Blume–Capel model on the centred square lattice, with J₁, h and D

The infinite centred square lattice consists of the integer points (x, y), of type A where x + y is even and B where it is odd, with metric R² = x² + y². Each site has a spin S = 0 or ±1, and H = Σ J SᵢSⱼ + Σ D Sᵢ² − Σ h Sᵢ, counting each pair once, with couplings labelled by symmetry class.

class | R² | example | pairs per site
1 | 1 | (0,0) to (1,0), A–B | 2

Bound the ground-state energy per site, E₀, for (J₁, h, D) = (−4, 1, 2), (3, 12, 2) and (3, 2, 1).

With spatial averages M = ⟨S⟩, Q = ⟨S²⟩ and C = ⟨SᵢSⱼ⟩, the energy per site is E = 2J₁C₁ − (1/2)hM_A − (1/2)hM_B + (1/2)DQ_A + (1/2)DQ_B. An inequality that holds in every state of a small cluster can be averaged over all the cluster's symmetry images. That makes it a linear constraint on these moments in any configuration, periodic or not. Below, a, b, c, … are the values on a cluster's sites, in order, and brackets give the classes of their pairs. Each step adds a constraint that the last optimum violates, and minimizes E again. The steps were picked from a wider search, with the final certificate known.

For (−4, 1, 2), E = −(1/2)M_A − (1/2)M_B + Q_A + Q_B − 8C₁. Term by term, E ≥ −9 at the moments (M_A, M_B, Q_A, Q_B, C₁) = (1, 1, 0, 0, 1).
On the site a (0,0) [type A], the integer N = a has ⟨N⟩ = M_A and ⟨N²⟩ = Q_A, so N(N−1) ≥ 0 gives L₁ = −M_A + Q_A ≥ 0. It was −1 at the last optimum; now linear programming gives E ≥ −17/2 at (0, 1, 0, 0, 1).
On (1,0) [type B], (a)(a−1) ≥ 0 gives L₂ = −M_B + Q_B ≥ 0. It was −1; now E ≥ −8 at (0, 0, 0, 0, 1).
On (0,0), (1,0) [types AB; in class 1], (a−b)(a−b−1) ≥ 0 gives L₃ = −M_A + M_B + Q_A + Q_B − 2C₁ ≥ 0. It was −2; now E ≥ −15/2 at (0, 1, 0, 1, 1).
On the sites of L₃, (a−b)(a−b+1) ≥ 0 gives L₄ = M_A − M_B + Q_A + Q_B − 2C₁ ≥ 0. It was −2; now E ≥ −7 at (1, 1, 1, 1, 1).
The certificate is E + 7 = (1/2)L₁ + (1/2)L₂ + (1/4)L₃ + (1/4)L₄ + 7(1 − C₁), in which no term is negative. From above, a search of periodic cells suggests S = +1 everywhere. Per cell SᵢSⱼ sums to 4 over 4 pairs, which matches the optimum, so E₀ = −7.
Relative to the ordering energy (a uniformly random configuration’s energy minus this one’s), 4/3 + 7 = 25/3, the gap went 24%, 18%, 12%, 6.0%, 0, and dropping one constraint reopens it to 6.0% (L₃) or 6.0% (L₄). Dropping just L₁ or L₂ costs nothing. For general couplings the multipliers are h/2 on L₁, h/2 on L₂, (D − h)/4 on L₃, (D − h)/4 on L₄ and h − 2J₁ − D on (1 − C₁). Varying h alone, the proof holds for 0 ≤ h ≤ 2.

For (3, 12, 2), E = −6M_A − 6M_B + Q_A + Q_B + 6C₁. With L₁ to L₄, E ≥ −16 at (1, 1, 1, 1, −1).
On the sites of L₃, (a+b−1)(a+b−2) ≥ 0 gives L₅ = 2 − 3M_A − 3M_B + Q_A + Q_B + 2C₁ ≥ 0. It was −4; now E ≥ −8 at (1, −1/3, 1, 1, −1).
On the sites of L₃, (a+b)(a+b−1) ≥ 0 gives L₆ = −M_A − M_B + Q_A + Q_B + 2C₁ ≥ 0. It was −2/3; now E ≥ −7 at (1, 0, 1, 1, −1/2).
On the sites of L₃, −a − b + ab ≥ −1 in all 3² states, so L₇ = 1 − M_A − M_B + C₁ ≥ 0. It was −1/2; now E ≥ −5 at (1, 0, 1, 0, 0).
The certificate is E + 5 = (1/2)L₁ + (1/2)L₂ + (1/2)L₆ + 5L₇. Take S = +1 on type A and S = 0 on type B. Per cell SᵢSⱼ sums to 0 over 4 pairs, which matches the optimum, so E₀ = −5.
Relative to the ordering energy, 4/3 + 5 = 19/3, the gap went 174%, 47%, 32%, 0, and dropping one constraint reopens it to 16% (L₆) or 32% (L₇). Dropping just L₁ or L₂ costs nothing. For general couplings the multipliers are (h + D − 4J₁)/4 on L₁, (h + D − 4J₁)/4 on L₂, (4J₁ − h + D)/4 on L₆, (h − D)/2 on L₇ and 0 on (1 − M_A). Varying h alone, the proof holds for 10 ≤ h ≤ 14. Below 10 the structure is beaten by S = +1 on type A and S = −1 on type B, with moments (1, −1, 1, 1, −1). Above 14 it is beaten by S = +1 everywhere, with moments (1, 1, 1, 1, 1).

For (3, 2, 1), E = −M_A − M_B + (1/2)Q_A + (1/2)Q_B + 6C₁. With L₁ to L₇, E ≥ −5 at (1, −1, 1, 1, −1).
The certificate is E + 5 = L₆ + (1/2)(1 − Q_A) + (1/2)(1 − Q_B) + 4(1 + C₁). Take S = +1 on type A and S = −1 on type B. Per cell SᵢSⱼ sums to −4 over 4 pairs, which matches the optimum, so E₀ = −5.
Relative to the ordering energy, 2/3 + 5 = 17/3, dropping one constraint reopens the gap to 18% (L₆). For general couplings the multipliers are h/2 on L₆, 0 on (1 − M_A), (h − D)/2 on (1 − Q_A), (h − D)/2 on (1 − Q_B) and 2J₁ − h on (1 + C₁). Varying h alone, the proof holds for 1 ≤ h ≤ 6.

The searches whose results were kept took 0.2 s.